The 4dπ level of NB¹¹⁺ at R = 0.6 bohr

An electron in ℝ³ has H = −½Δ − 7/r_A − 5/r_B in atomic units, with A and B fixed 0.6 apart. In ξ = (r_A+r_B)/0.6 and η = (r_B−r_A)/0.6, 4dπ has axial angular momentum m = 1, one node in ξ and one node in η. We enclose the 4dπ eigenvalue E.

Bounds are rounded outwards (lower ones down, upper ones up). Gaps and percentages come from the printed numbers, unless stated otherwise.

At R = 0 the level is the 4d state of charge 12, at −9/2. 3pπ and 4dπ never cross, so at large R they end at −49/18 (n = 3 on A) and −49/32 (n = 4 on A), 4dπ with parabolic numbers n₁ = 1, n₂ = 1.

With E = −(50/9)p², 2r_Ar_B(H−E) splits into
X = −∂(ξ²−1)∂ + 1/(ξ²−1) + p²(ξ²−1) − 7.2ξ on ξ > 1 and Y = −∂(1−η²)∂ + 1/(1−η²) + p²(1−η²) − 1.2η on |η| < 1.
Let α be X's second eigenvalue, and β Y's second. Both grow with p, and they cancel at the p of 4dπ. So any p and λ with α ≥ λ ≥ −β prove E ≥ −(50/9)p², and the reverse inequalities prove the reverse.

For a lower bound take p = 0.91 and λ = −6.47, and put ν = 7.2/2p = 360/91 and x = 1.82(ξ−1). Expand in Laguerre functions, f = √x e^(−x/2) Σ cₖLₖ⁽¹⁾(x), whose squared norms go as the binomials C(k+1,1). X is the diagonal 3.64(k+1) − ν(ν−1) − 7.2, plus D†D with D = x d/dx + x/2 − 269/91, minus 0.91/(x+3.64). D†D is a sum of squares that link neighbouring k. The last term is −1/4 plus more squares, since f²x/(x+3.64) is the minimum of (f−d)² + xd²/3.64 over a second series d with coefficients dₖ. Dropping the squares that reach k ≥ 3 can only lower X + 6.47. It leaves a diagonal tail ≥ 1.88 and this form, exact in the proof and rounded here:
−9.034c₀² − 10.79c₁² − 5.263c₂² + (2.456c₀ + 2c₁)² + 2(1.456c₁ + 3c₂)² + 0.25(c₀ − d₀)² + 0.5(c₁ − d₁)² + 0.75(c₂ − d₂)² + 0.1374(d₀ − d₁)² + 0.4121(d₁ − d₂)².
Gaussian elimination, here and below on the exact form, gives the pivots 0.387 (d₀), −2.91 (c₀), 1.00 (d₁), 5.81 (c₁), 0.981 (d₂), 0.234 (c₂). Each negative one counts an eigenvalue under λ, and with one negative pivot, α ≥ −6.47.

On series Σ (2l+1)uₗPₗ⁽¹⁾(η) of associated Legendre functions, Y − 6.47 has the form Σ C(l+1,2)[(2l+1)(l²+l−7.67)uₗ² + 1.2(l+2)(uₗ−uₗ₊₁)² + 0.8281(l+2)(l+3)(uₗ−uₗ₊₂)²/(2l+3)]. Dropping the squares that reach l ≥ 6 leaves a tail ≥ 34.33 and this symmetric 5×5 band matrix:
l | diagonal | to l+1 | to l+2 | pivot
1 | −11.42 | −3.6 | −1.987 | −11.4
2 | 0.048 | −14.4 | −7.098 | 1.18
3 | 250.8 | −36 | −16.56 | 90.7
4 | 1225 | −72 | – | 1027
5 | 3773 | – | – | 3761
With one negative pivot, β ≥ 6.47 and E ≥ −(50/9)(0.91)² ≥ −4.601.

For an upper bound keep every square, but set the coefficients with k ≥ 3 or l ≥ 6 to zero, which can only raise α and β. At p = 0.905, λ = −6.5 and ν = 720/181, X + 6.5 gives
−9.176c₀² − 11.11c₁² − 5.807c₂² + (2.478c₀ + 2c₁)² + 2(1.478c₁ + 3c₂)² + 3(0.4779c₂)² + 0.25(c₀ − d₀)² + 0.5(c₁ − d₁)² + 0.75(c₂ − d₂)² + 0.1381(d₀ − d₁)² + 0.4144(d₁ − d₂)² + 0.8287d₂²,
with pivots 0.388 (d₀), −2.95 (c₀), 1.01 (d₁), 5.67 (c₁), 1.81 (d₂), −0.297 (c₂), so α < −6.5. Y − 6.5 gives Σ C(l+1,2)[(2l+1)(l²+l−7.7)uₗ² + 1.2(l+2)(uₗ−uₗ₊₁)² + 0.819025(l+2)(l+3)(uₗ−uₗ₊₂)²/(2l+3)]:
l | diagonal | to l+1 | to l+2 | pivot
1 | −11.53 | −3.6 | −1.966 | −11.5
2 | −0.4798 | −14.4 | −7.020 | 0.644
3 | 249.3 | −36 | −16.38 | −45.5
4 | 1253 | −72 | – | 1939
5 | 3947 | – | – | 3953
With 2 negative pivots, β < 6.5 and E < −4.550.

Keeping N Laguerre and L Legendre terms, and tuning p, gives these bounds on E. The spreads are the distances between the two bounds on α, and on β, at the true p.
N | L | α spread | β spread | lower | upper | gap/(−E) | time
0 | 0 | – | – | −7.42 | none | – | 10 ms
3 | 3 | 0.05 | 0.5 | −4.79 | −4.56 | 5.0% | 20 ms
3 | 5 | 0.05 | 0.0001 | −4.585 | −4.563 | 0.48% | 20 ms
4 | 5 | 0.0009 | 0.0001 | −4.58010 | −4.57970 | 0.0087% | 10 ms
5 | 7 | 6×10⁻⁵ | 4×10⁻⁹ | −4.579955 | −4.579931 | 0.00052% | 10 ms
6 | 7 | 6×10⁻⁶ | 4×10⁻⁹ | −4.5799471 | −4.5799444 | 5.9×10⁻⁵% | 9 ms
8 | 7 | 2×10⁻⁷ | 4×10⁻⁹ | −4.579946092 | −4.579946017 | 1.6×10⁻⁶% | 9 ms
The first row, with no squares, solves 8p + 3.6/p − 12.96/p² = 2.65. With long cuts but one whole group of squares omitted, the bound is −6.40 without D†D (40% too low), −5.12 without 1.2(1−η) (12% too low), −4.79 without p²(1−η²) (4.6% too low) and −4.622 without the differences of the dₖ (0.92% too low).

Uncertified, the eigenfunctions of X and Y for 4dπ have ⟨ξ⟩ = 3.152, ⟨ξ²⟩ = 14.26, ⟨η⟩ = −0.037 and ⟨η²⟩ = 0.427. So ⟨1/r_A⟩ = (10/3)(3.152 − 0.037)/(14.26 − 0.427) = 0.751, ⟨1/r_B⟩ = (10/3)(3.152 + 0.037)/(14.26 − 0.427) = 0.768. Their unrounded values give ⟨−½Δ⟩ = 4.52 and, by the virial theorem, dE/dR = 0.10.

Stretching NB¹¹⁺ in 4dπ, cuts that reach a gap of 0.01% before rounding give:
R | p | N | L | E
0.3 | 0.45 | 5 | 4 | [−4.5513, −4.5510]
0.6 | 0.91 | 4 | 5 | [−4.5801, −4.5797]
1 | 1.5 | 4 | 6 | [−4.4463, −4.4461]
1.5 | 2.2 | 4 | 6 | [−4.1482, −4.1480]
2.5 | 3.3 | 4 | 7 | [−3.5264, −3.5262]
5 | 5.7 | 4 | 9 | [−2.5899, −2.5896]
At R = 0.6 the level is below both its limits, so neither −9/2 nor −49/32 bounds it from below.